A one-dimensional mixture of two Bose gases and one Fermi gas with contact repulsion

Spinless particles fill an infinite line, with ħ = 1, total density 1 and pair potentials λc δ(x − x′). We bound the ground-state energy per particle, E, at λ = 0.05, 0.1, 1 and 2.

Species | Density | Mass | c with A | c with B | c with C
A (boson) | 0.8 | 1 | 3 | 3 | 3
B (boson) | 0.1 | 1 | 3 | 4 | 1
C (fermion) | 0.1 | 1 | 3 | 1 | –

Bounds on E and e(γ) are rounded outwards (lower ones down, upper ones up). Gaps come from the printed numbers.

A Lieb–Liniger gas of density n, inverse mass μ and coupling g has the energy density μn³e(γ)/2, with γ = g/(μn). Here e rises from γ at weak coupling to π²/3, and is enclosed from its integral equation, at the unrounded γ. The lowest state of any symmetry is bosonic, so this is a lower bound for any set of species that share μ and g. Split H into such pieces, where the μ's of those that hold a species add to at most its 1/mass, and the g's of those that hold a pair to at most its λc. The pieces' energies add to a lower bound. Like fermions never meet, so their coupling counts as ∞.

λ | Piece | n | μ | g | γ | e(γ) ≥ | Energy
0.05 | ABC | 1 | 0.31 | 0.05 | 0.161 | 0.1354 | 0.02099
0.05 | AB | 0.9 | 0.688 | 0.1 | 0.161 | 0.1356 | 0.03401
0.05 | B | 0.1 | 0.002 | 0.05 | 250 | 3.237 | 3×10⁻⁶
0.05 | C | 0.1 | 0.69 | ∞ | ∞ | 3.289 | 0.00113
So E ≥ 0.0561. Unused coupling: AC 0.1.
0.1 | ABC | 1 | 0.34 | 0.1 | 0.294 | 0.2319 | 0.03942
0.1 | AB | 0.9 | 0.66 | 0.2 | 0.337 | 0.2610 | 0.06279
0.1 | C | 0.1 | 0.66 | ∞ | ∞ | 3.289 | 0.00109
So E ≥ 0.1033. Unused coupling: AC 0.2, BB 0.1.
1 | ABC | 1 | 0.38 | 1 | 2.63 | 1.250 | 0.2375
1 | AB | 0.9 | 0.62 | 2 | 3.58 | 1.494 | 0.3376
1 | C | 0.1 | 0.62 | ∞ | ∞ | 3.289 | 0.0010
So E ≥ 0.576. Unused coupling: AC 2, BB 1.
2 | ABC | 1 | 0.4 | 2 | 5.00 | 1.7688 | 0.3538
2 | AB | 0.9 | 0.594 | 3.99 | 7.46 | 2.0927 | 0.4531
2 | AC | 0.9 | 0.0022 | 0.01 | 5.05 | 1.7771 | 0.0014
2 | B | 0.1 | 0.006 | 2.01 | 3350 | 3.2859 | 0.00001
2 | C | 0.1 | 0.5978 | ∞ | ∞ | 3.2898 | 0.0010
So E ≥ 0.809. Unused coupling: AB 0.01, AC 3.99.

From above, a group of species shares one Lieb–Liniger wavefunction, with μ averaged over its particles and g over its pairs. Groups that overlap are independent, and add the mean field λc n n′ for each two of their species. Separate domains divide the line; n is then the density inside one, and its energy is weighted by its share.

λ | Group | Domain (share) | n | μ | g | γ | e(γ) ≤ | Energy
0.05 | AB | 1 (1) | 0.9 | 1 | 61/405 | 0.167 | 0.1402 | 0.05110
0.05 | C | 1 (1) | 0.1 | 1 | ∞ | ∞ | 3.290 | 0.00165
Mean field adds 0.01250, so E ≤ 0.0653.
0.1 | AB | 1 (1) | 0.9 | 1 | 122/405 | 0.335 | 0.2598 | 0.09470
0.1 | C | 1 (1) | 0.1 | 1 | ∞ | ∞ | 3.290 | 0.00165
Mean field adds 0.02500, so E ≤ 0.1214.
1 | A | 1 (0.81) | 80/81 | 1 | 3 | 3.04 | 1.362 | 0.5314
1 | B | 2 (0.19) | 10/19 | 1 | 4 | 7.60 | 2.107 | 0.0292
1 | C | 2 (0.19) | 10/19 | 1 | ∞ | ∞ | 3.290 | 0.0456
Mean field adds 0.0526, so E ≤ 0.659.
2 | A | 1 (0.81) | 80/81 | 1 | 6 | 6.08 | 1.929 | 0.7527
2 | B | 2 (0.19) | 10/19 | 1 | 8 | 15.2 | 2.580 | 0.0357
2 | C | 2 (0.19) | 10/19 | 1 | ∞ | ∞ | 3.290 | 0.0456
Mean field adds 0.1053, so E ≤ 0.940.

Method | λ = 0.05 | λ = 0.1 | λ = 1 | λ = 2
E ≥, pieces of one species (0.02 s per λ) | 0.0419 | 0.0758 | 0.395 | 0.539
E ≥, pieces of up to two species (0.05 s) | 0.0527 | 0.0963 | 0.528 | 0.734
E ≥, pieces of up to three species (0.09 s) | 0.0561 | 0.1033 | 0.576 | 0.809
E ≤, all independent | 0.0665 | 0.1249 | 0.886 | 1.520
E ≤, one group | 1.6450 | 1.6450 | 1.645 | 1.645
E ≤, all apart | 0.0955 | 0.1605 | 0.745 | 1.020
E ≤, best grouping | 0.0653 | 0.1214 | 0.659 | 0.940
best gap/upper bound | 14% | 15% | 13% | 14%